Lehmann's bounds on two ¹Σg⁺ levels of He₂H³⁺ (line, R = 1.25 bohr)

Two electrons move in the continuum around fixed nuclei: He(1), H and He(2) lie on a line in that order, with spacing R, where R = 1.25. In atomic units Ĥ = h₁ + h₂ + 1/r₁₂, with h = −∇²/2 − 2/r_He(1) − 1/r_H − 2/r_He(2). Energies omit the nuclear repulsion, 2·2/1.25 + 4/2.5 = 4.8. The point group is D∞h, of whose rotations about the z axis only multiples of 45° are used to sort the states. In the sector ¹Σg⁺ (totally symmetric), the levels are E₀ ≤ E₁ ≤ …, with each multiplet counted once. Enclose the lowest few together.

Energy bounds are rounded outwards (lower ones and ρ down, upper ones up), and certified gaps are rounded up. The height above E₀ and its percentage come from the printed bounds.

The states of h below −0.65 are counted by the eigenvalues above 1 of its Birman–Schwinger kernel. Expanding that in 1950 Sturmians, with a bound on the rest, shows that eigenvalue number 28 is at most 0.969, so there are only 27: 5×σg + 4×σu + 3×πu + 2×πg + 2×δg + δu + φu. Gaussian orbitals |i⟩ approximate those, and 2×πu + 3×σg + 2×σu + πg + δg more allow for correlation. Bounds on their residuals prove h ≥ Σ eᵢ|i⟩⟨i| − 0.65(1 − P), where P projects on all 40. These are the main ones used below, with their radius about the centre of charge, their mean inverse distance from each kind of centre (which shows where they sit) and their e:

orbital | √⟨r²⟩ | ⟨1/r_He(1)⟩ | ⟨1/r_H⟩ | e
1σg | 1.22 | 1.10 | 1.14 | −3.887
1σu | 1.43 | 1.29 | 0.80 | −3.492
2σg | 1.50 | 0.92 | 1.17 | −2.205
3σg | 2.5 | 0.49 | 0.52 | −1.540
2σu | 3.0 | 0.48 | 0.42 | −1.334
4σg | 3.6 | 0.40 | 0.45 | −1.015
5σg | 4.6 | 0.29 | 0.30 | −0.841

Without repulsion a configuration has its bare energy, the sum of its e. A state with an electron outside P is only known to lie above −3.887 − 0.65 = −4.537, a ceiling on every bound from these orbitals. Bazley's projection restores part of the repulsion: by Cauchy–Schwarz, 1/r₁₂ is at least the operator that is (Q r₁₂ Q)⁻¹ on a set Q of configurations and 0 elsewhere, so that replacement lowers every level.

Alone in Q, a configuration is lifted by 1/⟨r₁₂⟩, which is less than its true ⟨1/r₁₂⟩, while the others stay at their bare energies. The lowest few are:

sector | configuration | bare | ⟨r₁₂⟩ | bare + 1/⟨r₁₂⟩ | ⟨1/r₁₂⟩
¹Σg⁺ | (1σg)² | −3.887 − 3.887 = −7.774 | 1.554 | −7.13 | 0.887
¹Σg⁺ | (1σu)² | −3.492 − 3.492 = −6.984 | 1.779 | −6.42 | 0.900
¹Σg⁺ | 1σg 2σg | −3.887 − 2.205 = −6.092 | 1.648 | −5.49 | 0.951
¹Σg⁺ | 1σg 3σg | −3.887 − 1.540 = −5.427 | 2.630 | −5.05 | 0.495
¹Σg⁺ | 1σg 4σg | −3.887 − 1.015 = −4.902 | 3.512 | −4.62 | 0.390
¹Σg⁺ | 1σu 2σu | −3.492 − 1.334 = −4.826 | 3.044 | −4.50 | 0.471
¹Σg⁺ | 1σg 5σg | −3.887 − 0.841 = −4.728 | 4.520 | −4.51 | 0.286

That projection supplies a ρ ≤ Eₙ. Take the lowest n Ritz functions ψ of K correlated Gaussians, with upper bounds λ and residuals r = (Ĥ − λ)ψ. If their matrix of (Ĥ − x)(Ĥ − ρ) has k negative eigenvalues, then at least k levels lie between x and ρ, so Eₙ₋ₖ > x. That is Lehmann's bound. Even with half its kinetic energy, h is certified to stay above −6.3. So with T the electrons' kinetic energy and any s > 0, Ĥ + c ≥ (T + s)/2 for c = 12.6 + s/2. Dividing the product by Ĥ + c gives a weighted bound, in which (ρ + c)μ takes the place of ‖r‖² when x is near λ, for a certified μ ≥ 2⟨r|(T + s)⁻¹|r⟩. For comparison, "one by one" estimates the gap from applying that to single functions from the top down, each taking as its ρ the better of the result for the level above and Bazley's bound on it.

¹Σg⁺ has 8·9/2 (σg⊗σg) + 6·7/2 (σu⊗σu) + 5·6/2 (πu⊗πu) + 3·4/2 (πg⊗πg) + 3·4/2 (δg⊗δg) + 1·2/2 (δu⊗δu) + 1·2/2 (φu⊗φu) = 86 configurations. With Q made from the lowest orbitals:

orbitals | size of Q | E₀ ≥ | E₁ ≥ | E₂ ≥
1 | 1 | −7.131 | −6.984 | −6.092
2 | 2 | −7.116 | −6.272 | −6.092
3 | 4 | −7.104 | −6.241 | −5.427
5 | 5 | −7.100 | −6.238 | −5.427
8 | 9 | −7.093 | −6.232 | −5.357
12 | 16 | −7.091 | −6.216 | −5.340
18 | 29 | −7.088 | −6.214 | −5.330
27 | 39 | −7.088 | −6.210 | −5.330
33 | 59 | −7.080 | −6.195 | −5.272
40 | 86 | −7.070 | −6.156 | −5.254

Take n = 2, ρ = −5.254, s = 2 and c = 13.6. In brackets is each Ritz value's gap to its weighted lower bound, with both rounded outwards:

K | λ₀ | λ₁ | seconds
8 | −7.020 (0.347) | −6.058 (0.860) | 0.2
16 | −7.047 (0.086) | −6.096 (0.223) | 0.4
32 | −7.053 (0.015) | −6.104 (0.041) | 0.9
64 | −7.0545 (0.0014) | −6.1056 (0.0039) | 2.7
128 | −7.05462 (0.00012) | −6.10580 (0.00033) | 11
256 | −7.054629 (0.000014) | −6.105812 (0.000043) | 40

At K = 256, the certified gaps compare with the estimates from the matrix's diagonal alone:

level | ‖r‖²/(ρ − λ) | unweighted gap | μ(ρ + c)/(ρ − λ) | weighted gap | one by one
E₀ | 0.0757/1.800629 ≈ 0.042 | 0.043 | 2.75×10⁻⁶·8.346/1.800629 ≈ 1.3×10⁻⁵ | 0.000014 | 2.2×10⁻⁵
E₁ | 0.0961/0.851812 ≈ 0.11 | 0.12 | 4.22×10⁻⁶·8.346/0.851812 ≈ 4.1×10⁻⁵ | 0.000043 | 4.1×10⁻⁵

level | leading configurations (uncertified) | best enclosure | height above E₀
E₀ | (1σg)² 86%, (1σu)² 12% | [−7.054643, −7.054629] | —
E₁ | (1σu)² 78%, (1σg)² 12% | [−6.105855, −6.105812] | [0.948774, 0.948831] (±0.0030%)